Ground state of 5 logarithmic charges on the real line beside 1 fixed charge

5 classical unit charges move on the real line, with the pair energy −ln|x − x′|. Each also has the energy U(x) = x²/2 − (3/2)x − 2 ln|x|, from a displaced harmonic trap and a charge 2 fixed at 0. Find the lowest energy E₀, and how many charges lie on each side of 0.

Bounds, including the cost of any other n, are rounded outwards (lower ones down, upper ones up). Gaps come from the printed bounds.

With the order fixed, and the number n of charges left of 0, every term is convex, so the energy lies above its tangent plane and a stationary point is that sector's minimum. Following Stieltjes, let y = Π(x − x_i). The force on x_i from the other mobile charges is y″/(2y′), and must equal U′ = x − 3/2 − 2/x. So xy″ + (−2x² + 3x + 4)y′ vanishes at all 5 zeros of y, and is a multiple of y. The leading power fixes the factor as −10x + λ, with λ still free.

Moving −10xy to the left leaves a tridiagonal eigenvalue problem for λ:
1 ↦ 10x
x ↦ 8x² + 3x + 4
x² ↦ 6x³ + 6x² + 10x
x³ ↦ 4x⁴ + 9x³ + 18x²
x⁴ ↦ 2x⁵ + 12x⁴ + 28x³
x⁵ ↦ 15x⁵ + 40x⁴
The leading minors of λ minus this matrix, by the three-term recursion, are
λ
λ² − 3λ − 40
λ³ − 9λ² − 102λ + 240
λ⁴ − 18λ³ − 129λ² + 1482λ + 2160
λ⁵ − 30λ⁴ − 25λ³ + 4038λ² − 4200λ − 52800
λ⁶ − 45λ⁵ + 345λ⁴ + 5853λ³ − 54450λ² − 108360λ + 619200

The last has 6 real roots. Each gives a y with a different n, as isolating its zeros in interval arithmetic shows, so every sector is covered. Σx and E use the unrounded zeros.
λ | Σx | zeros | n | E, at least
−10.375 | 12.688 | 0.939, 1.699, 2.477, 3.308, 4.264 | 0 | −11.2947
−3.878 | 9.439 | −1.23, 1.322, 2.193, 3.078, 4.076 | 1 | −11.924691
2.922 | 6.039 | −1.621, −0.776, 1.798, 2.789, 3.849 | 2 | −9.6695
10.357 | 2.321 | −1.929, −1.137, −0.528, 2.365, 3.549 | 3 | −4.4883
18.533 | −1.766 | −2.199, −1.437, −0.845, −0.381, 3.097 | 4 | 3.8397
27.442 | −6.221 | −2.446, −1.705, −1.125, −0.655, −0.29 | 5 | 15.6585
Each sector attains its E, so −11.924691 ≤ E₀ ≤ −11.924690, with n = 1. Any other n costs at least 0.62 more. For n = 1, y ≈ x⁵ − 9.439x⁴ + 27.47x³ − 14.91x² − 43.40x + 44.76.

Cluster bounds, for comparison. Averaging over all subsets of m charges, E is 20/(m(m − 1)) times the mean energy of a subset in the weaker field tU, with t = (m − 1)/4. The same equation gives a subset's minimum. The last column is the gap per pair, relative to the unit coupling.
m | t | best positions | minimum | factor | lower bound | gap
2 | 1/4 | 1.329, 3.715 | −1.61359 | 10 | −16.136 | 42%
3 | 1/2 | −1.204, 1.963, 3.648 | −4.06077 | 10/3 | −13.536 | 16%
4 | 3/4 | −1.221, 1.543, 2.68, 3.914 | −7.58206 | 5/3 | −12.637 | 7.1%